Local energies of the spin-(½, 3/2) XXZ chain

Each cell n ∈ ℤ has spins aₙ and bₙ of lengths ½ and 3/2 (ħ = 1), and

H = Σₙ [aˣₙbˣₙ + aʸₙbʸₙ + bˣₙaˣₙ₊₁ + bʸₙaʸₙ₊₁ − 0.5 (aᶻₙbᶻₙ + bᶻₙaᶻₙ₊₁)].

Bound the ground-state energy per cell, e, by Barta's inequality with Jastrow functions.

Bounds are rounded outwards (lower ones down, upper ones and ⟨H⟩ up). Gaps come from the printed bounds.

Turning every aₙ by π about z leaves no positive off-diagonal element. The ground state is then nonnegative, so for any ψ > 0, e is an average of the local energy Hψ/ψ per cell over configurations, and at least its minimum. For spins of length s and z component m, put ψ = φ Π √binomial(2s, s + m). A step from m to m ± 1 then contributes s ∓ m in place of a square root. A pattern lists the sites in the order a₁, b₁, a₂, … and repeats. Single and double arrows are m = ±½ and ±3/2.

For φ = 1 the local energy is −0.75 on ↑⇑, −1.25 on ↑↑, −1.75 on ↑↓, −2.25 on ↑⇓ and −2 on ↑↓↑⇓, and a search of all patterns finds nothing lower than −2.25.

For φ = Πₙ u^((bᶻₙ)²), lowering aᶻₙ and raising bᶻₙ multiplies φ by u^(2bᶻₙ + 1); lowering bᶻₙ and raising aᶻₙ₊₁, by u^(−2bᶻₙ + 1) (with the values before the move).

pattern | local energy | at u = 7/6
↑⇑ | −0.75 | −0.7500
↑↑ | −0.25 − u² | −1.6111
↑↓ | −1.75 | −1.7500
↑⇓ | 0.75 − 3u⁻² | −1.4541
↑↑↑↓ | −1 − 0.5u² | −1.6806

Each piece of the local energy depends on at most two consecutive spins, so a configuration is a path through overlapping words, and the lowest is a cycle. The table shows a few, including the lowest from a search of them all, the pattern ↑↓, so e ≥ −1.75.

A matrix-product state of bond dimension 32 gives e ≤ −1.561. Each row below optimizes one factor for every product of z components of its type and of even degree. Distances count places in the order above. The factors printed above were simplified, so a row of the same type can do better. A gap is the distance to −1.561 as a fraction of |e| ≈ 1.561.

products | factors | e ≥ | gap | some lowest patterns | ⟨H⟩ in ψ | time
one site | 1 | −1.75 | 12% | ↓⇑, ↓↑ | −1.486 | 0.01 s
pairs, distance ≤ 1 | 3 | −1.642 | 5.2% | ↓↑, ↑↑↓↓, ↑↓↓↑ | −1.510 | 0.01 s
pairs, distance ≤ 2 | 5 | −1.612 | 3.3% | ↑↓, ↓↑, ↑↑↑⇓ | −1.526 | 0.02 s
pairs, distance ≤ 3 | 7 | −1.592 | 2.0% | ↑↑↓↓, ↑↓↓↑, ↑⇑↓⇓↓⇑↑↓↓↓ | −1.541 | 0.09 s
pairs, distance ≤ 4 | 9 | −1.588 | 1.7% | ↓↑, ↑↑↓↓, ↑↓↓↑ | not computed | 0.6 s
degree ≤ 4, distance ≤ 2 | 13 | −1.612 | 3.3% | ↓↑, ↑⇑↓⇓, ↑↑↑⇓ | −1.531 | 0.3 s
degree ≤ 4, distance ≤ 3 | 25 | −1.590 | 1.9% | ↓↑, ↑↑↓↑↓↓, ↑↑↓↓↓↑ | −1.544 | 2 s

So local energies and that state give −1.588 ≤ e ≤ −1.561. The lower bound comes from the optimized factors of the row “pairs, distance ≤ 4”, by a separate certificate that is not printed. For comparison, locally translation-invariant density matrices on six spins give e ≥ −1.585 (0.5 s). Altogether, with those density matrices, −1.585 ≤ e ≤ −1.561.